A bound from hypervirial identities for a linear-plus-quartic potential in four dimensions

(a) A particle in four dimensions has H = −∇² + V with V = r⁴/2 + 2r (ħ²/2m = 1). E₀ is its lowest energy with angular momentum ℓ = 1. Bound E₀ from below using only the relations between the moments of an eigenstate.
(b) As in (a), with V = r⁴/2 + 4r.

Bounds are rounded outwards (lower ones down, upper ones up). Gaps and percentages come from the rounded numbers as printed.

(a) Writing ψ = rYf(r), with Y a spherical harmonic, makes f a radial function in 6 dimensions, with ∇²f = f″ + 5f′/r and weight r⁵.

In an eigenstate the commutator of H with rⁿ⁺¹ d/dr averages to zero. Eliminating f′² by the equation of motion leaves E⟨rⁿ⟩ = ⟨rⁿV + rⁿ⁺¹V′/(2n + 2)⟩ − (n(n − 4)(n + 4)/(4(n + 1)))⟨rⁿ⁻²⟩. A combination of these reads E⟨w⟩ = ⟨wU⟩, and if its weight w(r) is positive then E ≥ inf U.

Here
  n = 1: E⟨r⟩ = ⟨r⁵ + 5r²/2 + 15/(8r)⟩
The weight w = r gives wU = r⁵ + 5r²/2 + 15/(8r), and
  r²(U − 1975/432) = r⁶ + 5r³/2 − 1975r²/432 + 15/8 = (r − 5/6)²(r⁴ + 5r³/3 + 25r²/12 + 130r/27 + 325/162) + 1405/2916 ≥ 0
so E₀ ≥ 1975/432 > 4.571.

Upper bound. The mean energy of any trial state is at least E₀. The state f = e^(−a²r²/2) has ⟨rⁿ⁺²⟩/⟨rⁿ⟩ = (n + 6)/(2a²) and ⟨r⟩ = 15√π/(16a), and kinetic energy 3a². So ⟨H⟩ = 3a² + 6/a⁴ + 15√π/(8a), which has a minimum near a = 1.32, and a = 4/3 gives E₀ ≤ 16/3 + 243/128 + 45√π/32 < 9.725.

So 4.571 ≤ E₀ ≤ 9.725, a gap of 53% of the height above the bottom of the well. Numerically (uncertified) E₀ ≈ 9.6943. On the same scale the lower bound misses it by 53%, and the upper by 0.32%.

(b) Here
  n = 0: E = ⟨3r⁴/2 + 6r⟩
  n = 1: E⟨r⟩ = ⟨r⁵ + 5r² + 15/(8r)⟩
The weight w = r + 1/4 gives wU = r⁵ + 3r⁴/8 + 5r² + 3r/2 + 15/(8r), and
  r(4r + 1)(U − 13/2) = 4r⁶ + 3r⁵/2 + 20r³ − 20r² − 13r/2 + 15/2 = (r − 3/4)²(4r⁴ + 448r³/81 + 128r²/27 + 24r + 40/3) + 319r⁵/162 + 47r⁴/36 ≥ 0
so E₀ ≥ 13/2 = 6.5.

Upper bound. The state f = e^(−a²r²/2) has ⟨rⁿ⁺²⟩/⟨rⁿ⟩ = (n + 6)/(2a²) and ⟨r⟩ = 15√π/(16a), and kinetic energy 3a². So ⟨H⟩ = 3a² + 6/a⁴ + 15√π/(4a), which has a minimum near a = 1.38, and a = 4/3 gives E₀ ≤ 16/3 + 243/128 + 45√π/16 < 12.22.

So 6.50 ≤ E₀ ≤ 12.22, a gap of 47% of the height above the bottom of the well. Numerically (uncertified) E₀ ≈ 12.173. On the same scale the lower bound misses it by 47%, and the upper by 0.39%.